Effective mass along ∇x from the ground state's density, in a hexagonal lattice with space group P6̄c2

In the infinite continuum, H = −∇² + (∇²√ρ)/√ρ has ground state √ρ, where

ρ = 1 + 0.35 C₁ − 0.3 C₂
C₁ = sin x − sin y − sin(x − y)
C₂ = [sin(2x − y) − sin(x − 2y) − sin(x + y)] sin z

The coordinates are the phases of the reciprocal basis vectors, in which ∇² = ∂x² + ∂x∂y + ∂y² + 0.5∂z². For small k along ∇x the lowest band is φ|k|². Bound φ = m/m*, which is also a mean-field condensate's superfluid fraction at this density.

Bounds and percentage ranges are rounded outwards (lower limits down, upper ones up). Percentages come from the printed numbers.

For periodic u, the state √ρ exp(iκ(x + u)) has energy κ²J, where J = ⟨ρ|∇(x + u)|²⟩ is a mean over the cell. The best u is exact to order κ², so φ = min J. Subdividing the cell proves 0.08 ≤ ρ ≤ 1.92, so φ ≥ 0.08. By Cauchy–Schwarz, any conserved current also gives a lower bound. A uniform one gives φ ≥ 1/⟨1/ρ⟩ ≥ 0.61. At fixed x, ρ averages to 1 + 0.35 sin x, so the best u(x) gives the harmonic mean of that, φ ≤ 0.94.

Any u has a residual r = ∇·ρ∇(x + u), and correcting it would lower J by exactly ⟨r (−∇·ρ∇)⁻¹ r⟩. Replacing ρ there by its extremes puts the minimum between J − R/0.08 and J − R/1.92, where R = ⟨r (−∇²)⁻¹ r⟩. These 20 waves are needed, with −∇²f = tf:

wave | t | mean square
f₁ = cos x | 1 | 1/2
f₂ = cos y + cos(x − y) | 1 | 1
f₃ = cos(2x − y) sin z − cos(x + y) sin z | 3.5 | 1/2
f₄ = sin x | 1 | 1/2
f₅ = sin y + sin(x − y) | 1 | 1
f₆ = sin y sin z − sin(x − y) sin z | 1.5 | 1/2
f₇ = sin(2x − y) + sin(x + y) | 3 | 1
f₈ = sin 2x | 4 | 1/2
f₉ = sin 2y + sin(2x − 2y) | 4 | 1
f₁₀ = sin 2y sin z − sin(2x − 2y) sin z | 4.5 | 1/2
f₁₁ = sin(2x − y) cos 2z + sin(x + y) cos 2z | 5 | 1/2
f₁₂ = sin(3x − y) sin z − sin(2x + y) sin z | 7.5 | 1/2
f₁₃ = sin(3x − 2y) sin z − sin(x + 2y) sin z | 7.5 | 1/2
f₁₄ = sin(2x − 3y) sin z + sin(x − 3y) sin z | 7.5 | 1/2
f₁₅ = sin 3x | 9 | 1/2
f₁₆ = sin 3y + sin(3x − 3y) | 9 | 1
f₁₇ = sin 3x cos 2z | 11 | 1/4
f₁₈ = sin 3y cos 2z + sin(3x − 3y) cos 2z | 11 | 1/2
f₁₉ = sin(4x − 2y) + sin(2x + 2y) | 12 | 1
f₂₀ = sin(4x − 2y) cos 2z + sin(2x + 2y) cos 2z | 14 | 1/2

∇x·∇C₁ = f₁ − 0.5 f₂ and ∇x·∇C₂ = 1.5 f₃. So u = 0 has r = 0.35 f₁ − 0.175 f₂ − 0.45 f₃ and R = 0.35²×(1/2)/1 + 0.175²×1/1 + 0.45²×(1/2)/3.5 ≈ 0.120804, giving −0.52 ≤ φ ≤ 0.94, which gains nothing from below. Next vary u in f₁, f₂ and f₃.

−∇·(C₁∇f₁) = (1/4) f₅ − (3/4) f₇ + f₈
−∇·(C₂∇f₁) = (1/4) f₆ + (1/2) f₁₀ + (5/4) f₁₂
−∇·(C₁∇f₂) = −(1/2) f₄ + (1/4) f₅ + (3/4) f₇ − f₉
−∇·(C₂∇f₂) = −(1/4) f₆ − (1/2) f₁₀ + (5/4) f₁₃ − (5/4) f₁₄
−∇·(C₁∇f₃) = f₆ − (7/4) f₁₀ + (5/2) f₁₂ − (5/2) f₁₃
−∇·(C₂∇f₃) = (3/8) f₇ − (5/8) f₁₁ − (9/4) f₁₅ − (9/8) f₁₆ + (11/4) f₁₇ + (11/8) f₁₈ + (3/2) f₁₉ − (7/4) f₂₀

With coefficients c₁, c₂ and c₃, J = 1 − 0.35 c₁ + 0.35 c₂ + 0.45 c₃ + 0.5 c₁² + c₂² + 1.75 c₃². Near its minimum, u = 0.35 f₁ − 0.17 f₂ − 0.13 f₃ has J ≈ 0.879 and
r = −0.005 f₂ + 0.005 f₃ − 0.02975 f₄ − 0.01575 f₅ + 0.0845 f₆ + 0.121875 f₇ − 0.1225 f₈ − 0.0595 f₉ − 0.001625 f₁₀ + 0.024375 f₁₁ + 0.245 f₁₂ − 0.1775 f₁₃ + 0.06375 f₁₄ + 0.08775 f₁₅ + 0.043875 f₁₆ − 0.10725 f₁₇ − 0.053625 f₁₈ − 0.0585 f₁₉ + 0.06825 f₂₀.
Then R ≈ 0.0187 (its largest parts being 26% from f₇, 21% from f₁₂ and 13% from f₆), so 0.64 ≤ φ ≤ 0.87. The best u has the symmetry of ∇x·∇ρ, and all such waves up to a cutoff give:

symmetrized waves in u | J ≤ | φ ≥ | φ ≤ | width/(1 − φ) | time
17 with t ≤ 3.5 | 0.88 | 0.70 | 0.87 | 112% | 9 ms
47 with t ≤ 7.5 | 0.857 | 0.793 | 0.855 | 41% | 2 ms
105 with t ≤ 13.5 | 0.852 | 0.826 | 0.851 | 17% | 10 ms
238 with t ≤ 25 | 0.8494 | 0.8428 | 0.8491 | 4.2% | 14 ms
470 with t ≤ 39 | 0.8488 | 0.8464 | 0.8487 | 1.5% | 37 ms

So 1.1782 ≤ m*/m ≤ 1.1815. The table's percentages take 1 − φ as 0.1513. Second order in ρ − 1 gives 1 − 0.120804, which is provably too high, by 20% to 22% of 1 − φ. Along ∇z, φ lies in [0.989, 0.990], so that direction is lighter.

Changing the modulation gives:

ρ | second order | certified φ
1 + 0.175 C₁ − 0.15 C₂ | 0.970 | [0.968, 0.969]
1 − 0.3 C₂ | 0.971 | [0.969, 0.970]
1 + 0.35 C₁ | 0.908 | [0.893, 0.894]